The anatomy of a DQG certificate for triplet CNC⁻, (6e, 6o)

The model geometry, chosen for the triplet, is linear, with these bond lengths in Å: each C–N 1.26. H is the Coulomb Hamiltonian of 6 electrons in the 6 natural orbitals of a ³B₁g CASSCF/cc-pVDZ solution, with 7 inner orbitals (4 ag, 3 b₁u) kept full. This finite model is defined by its integrals in double precision, and its lower bounds say nothing about the continuum.

Orbitals (D2h labels; main atomic weights):
1 (b₂u), 2 (b₃u): π(C–N); N 2p 64%, C 2p 36%
3 (b₂g), 4 (b₃g): nonbonding π; C 2p 98%
5 (b₂u), 6 (b₃u): π*(C–N); C 2p 63%, N 2p 36%

The determinant Φ with occupations |221100⟩ and unpaired spins up lies at −130.0311 hartree. E is H's lowest triplet eigenvalue, in millihartree (mEh) from there, and −E will be called the correlation energy. Which spin and symmetry blocks of the D, Q and G conditions carry the lower bound, and which squares hold its slack?

Energy bounds are rounded outwards (lower ones down, upper ones up). The gaps and percentages that follow come from the printed numbers, except the channels' shares in Φ and Ψ, which are rounded to add up to 100%.

⟨H⟩ is linear in the one- and two-electron density matrices (the moments), so its minimum under conditions that every state obeys is a lower bound, here certified in interval arithmetic. The minimizing moments are called the optimum. With annihilators a, occupations n = a†a and their total N, ⟨B†B⟩ ≥ 0 for any linear combination B of monomials aa (D), a†a† (Q) or a†a (G). For aaa (T1) or a†aa (T2), the three-electron terms cancel in ⟨B†B + BB†⟩ ≥ 0. T2′ is ⟨B†B + CC†⟩ ≥ 0, where C is of type a†aa and B adds single annihilators to it. The moments are averaged over the triplet (Φ's and Ψ's below, too), and obey the sum rules ⟨S²⟩ = 2 and ⟨X(N − 6)⟩ = 0 for X = 1 or a†a. So the 6 electrons form 5 singlet and 10 triplet pairs, as do the 6 holes. The singlet operators are P(p,q) = (a_p↑a_q↓ + a_q↑a_p↓)/√2, P(p,p) = a_p↑a_p↓ and C(p,q) = (a†_p↑a_q↑ + a†_p↓a_q↓)/√2, and the triplets are represented by R(p,q) = a_p↑a_q↑ and M(p,q) = a†_p↑a_q↓. Each condition thus splits into a singlet and a triplet channel, which are matrices with a row for each operator.

Full CI (51 ³B₁g functions) gives a state Ψ with the leading weights |221100⟩ 0.902, |121110⟩ 0.024, |211101⟩ 0.024, |111111⟩ 0.014, |021120⟩ 0.0095, |201102⟩ 0.0095 and occupations 1.934, 1.934, 0.997, 0.997, 0.069, 0.069. Ψ proves E ≤ −97.21 and is numerically exact, so a lower bound's gap to that is its own slack. DQG gives E ≥ −120.0 in 0.04 s, a gap of 22.79 mEh, or 23% of the correlation energy.

The multipliers found write H − L = Σ w B†B, with L the bound and w ≥ 0 in mEh, up to the sum rules and the spin average. So in Φ the squares add up to −L = 120 mEh. These are the largest, with the leading terms of each normalized B (all such details are uncertified).
block | terms of B that annihilate Φ | its other terms | w | ⟨B†B⟩ in Φ | product
G singlet B₁u | 0.51 C(3,6) + 0.51 C(4,5) − 0.43 C(1,4) + … | 0.18 C(5,4) + 0.18 C(6,3) − 0.16 C(3,2) − 0.16 C(4,1) | 925 | 0.056 | 51.8
G singlet Ag | 0.62 C(1,5) + 0.62 C(2,6) + … | −0.26 C(3,3) − 0.26 C(4,4) + 0.18 C(5,1) + 0.18 C(6,2) + 0.13 C(1,1) + … | 718 | 0.064 | 46.0
G triplet Ag | 0.69 M(1,5) + 0.69 M(2,6) + 0.11 M(5,5) + … | −0.10 M(5,1) − 0.10 M(6,2) + 0.08 M(3,3) + 0.08 M(4,4) | 368 | 0.030 | 11.0
That is 91% of the sum.

In Ψ they add up to the gap, and the bound would be exact if every B annihilated Ψ. These are the largest there.
block | terms of B that annihilate Φ | its other terms | w | ⟨B†B⟩ in Ψ | product
G singlet Ag | 0.62 C(1,5) + 0.62 C(2,6) + … | −0.26 C(3,3) − 0.26 C(4,4) + 0.18 C(5,1) + 0.18 C(6,2) + 0.13 C(1,1) + … | 718 | 0.0072 | 5.17
G singlet B₁u | 0.51 C(3,6) + 0.51 C(4,5) − 0.43 C(1,4) + … | 0.18 C(5,4) + 0.18 C(6,3) − 0.16 C(3,2) − 0.16 C(4,1) | 925 | 0.0039 | 3.61
G singlet Au | 0.52 C(3,5) + 0.52 C(4,6) − 0.48 C(1,3) + … | −0.04 C(3,1) − 0.04 C(4,2) | 156 | 0.0087 | 1.36
G singlet B₁u | 0.52 C(3,6) − 0.52 C(4,5) + 0.48 C(1,4) + … | −0.04 C(3,2) + 0.04 C(4,1) | 156 | 0.0087 | 1.36
That is 50% of the sum.

Each channel's share of those two sums, over all its squares before rounding, and the bound without it:
channel | rows | in Φ | in Ψ | E ≥ without it | factor on the gap
D singlet | 21 | 2% | 12% | −124.6 | ×1.20
D triplet | 15 | < 1% | < 1% | −120.0 | ×1.00
Q singlet | 21 | 2% | 8% | −121.2 | ×1.05
Q triplet | 15 | < 1% | < 1% | −120.0 | ×1.00
G singlet | 36 | 84% | 70% | −558 | ×20.2
G triplet | 36 | 12% | 10% | −124.2 | ×1.18

Without the G singlet, the optimum violates G, for example on orbitals 1 [π(C–N)], 3, 4 [nonbonding π] and 5, 6 [π*(C–N)]. Take B₁ = a†₆↑a₃↑, B₂ = a†₅↓a₄↓ and B₃ = a†₁↑a₄↑.
rounded mean of | Ψ | optimum
B₁†B₁ = n₃↑(1−n₆↑) = n₃↑ − n₃↑n₆↑ | 0.488 | 0.425
B₂†B₂ = n₄↓(1−n₅↓) = n₄↓ − n₄↓n₅↓ | 0.488 | 0.425
B₃†B₃ = (1−n₁↑)n₄↑ = n₄↑ − n₁↑n₄↑ | 0.022 | 0.096
B₁†B₂ = a†₃↑a₆↑a†₅↓a₄↓ = −a†₃↑a†₅↓a₆↑a₄↓ | 0.008 | 0.051
B₁†B₃ = a†₃↑a₆↑a†₁↑a₄↑ = a†₁↑a†₃↑a₆↑a₄↑ | 0.015 | 0.233
B₂†B₃ = a†₄↓a₅↓a†₁↑a₄↑ = a†₁↑a†₄↓a₅↓a₄↑ | 0.069 | 0.214
For B = B₁ + B₂ − 2B₃, the last column gives ⟨B†B⟩ = 0.425 + 0.425 + 4×0.096 + 2×0.051 − 4×0.233 − 4×0.214 = −0.452, against 0.744 in Ψ.

Without the D singlet, the optimum violates D, for example on orbitals 3 [nonbonding π] and 6 [π*(C–N)]. Take B₁ = a₆↓a₆↑ and B₂ = a₃↓a₃↑.
rounded mean of | Ψ | optimum
B₁†B₁ = n₆↑n₆↓ | 0.011 | 0.026
B₂†B₂ = n₃↑n₃↓ | 0.007 | −0.004
B₁†B₂ = a†₆↑a†₆↓a₃↓a₃↑ | 0.000 | −0.039
The last column's −0.004 for B₂ is already impossible, and the cross term makes it worse. For B = B₁ + B₂, ⟨B†B⟩ = 0.026 − 0.004 − 2×0.039 = −0.056, against 0.018 in Ψ.

Without the G triplet, the optimum violates G, for example on orbitals 1 [π(C–N)], 4 [nonbonding π] and 5 [π*(C–N)]. Take B₁ = a†₅↑a₁↓, B₂ = a†₄↑a₄↓ and B₃ = a†₁↑a₅↓.
rounded mean of | Ψ | optimum
B₁†B₁ = n₁↓(1−n₅↑) = n₁↓ − n₁↓n₅↑ | 0.952 | 0.951
B₂†B₂ = (1−n₄↑)n₄↓ = n₄↓ − n₄↑n₄↓ | 0.492 | 0.497
B₃†B₃ = (1−n₁↑)n₅↓ = n₅↓ − n₁↑n₅↓ | 0.020 | 0.027
B₁†B₂ = a†₁↓a₅↑a†₄↑a₄↓ = −a†₁↓a†₄↑a₅↑a₄↓ | −0.069 | −0.073
B₁†B₃ = a†₁↓a₅↑a†₁↑a₅↓ = −a†₁↑a†₁↓a₅↓a₅↑ | 0.098 | 0.155
B₂†B₃ = a†₄↓a₄↑a†₁↑a₅↓ = −a†₁↑a†₄↓a₅↓a₄↑ | −0.069 | −0.073
For B = B₁ − B₂ − 6B₃, the last column gives ⟨B†B⟩ = 0.951 + 0.497 + 36×0.027 + 2×0.073 − 12×0.155 − 12×0.073 = −0.170, against 0.298 in Ψ.

Without the Q singlet, the optimum violates Q, for example on orbitals 3, 4 [nonbonding π]. Take B₁ = a†₃↑a†₃↓ and B₂ = a†₄↑a†₄↓.
rounded mean of | Ψ | optimum
B₁†B₁ = (1−n₃↑)(1−n₃↓) = 1 − n₃↑ − n₃↓ + n₃↑n₃↓ | 0.010 | −0.001
B₂†B₂ = (1−n₄↑)(1−n₄↓) = 1 − n₄↑ − n₄↓ + n₄↑n₄↓ | 0.010 | −0.001
B₁†B₂ = a₃↓a₃↑a†₄↑a†₄↓ = a†₄↑a†₄↓a₃↓a₃↑ | −0.002 | −0.005
The last column's −0.001 for B₁ is already impossible, and the cross term makes it worse. For B = B₁ + B₂, ⟨B†B⟩ = −0.001 − 0.001 − 2×0.005 = −0.012, against 0.016 in Ψ.

Dropping a single symmetry block of G gives these lower bounds, and factors on the gap.
symmetry | rows | singlet | triplet
Ag | 10 | −252.7 (×6.82) | −124.2 (×1.18)
B₁g | 10 | −126.2 (×1.27) | −120.1 (×1.00)
Au | 8 | −124.0 (×1.18) | −120.0 (×1.00)
B₁u | 8 | −375 (×12.2) | −120.0 (×1.00)

Adding three-index channels to DQG, one at a time:
added | rows | E ≥ | gap closed | seconds
T1 doublet | 70 | −108.44 | 51% | 0.05
T1 quartet | 20 | −116.82 | 14% | 0.04
T2′ doublet | 222 | −100.47 | 86% | 0.1
T2′ quartet | 90 | −115.22 | 21% | 0.05
all four | 402 | −100.46 | 86% | 0.2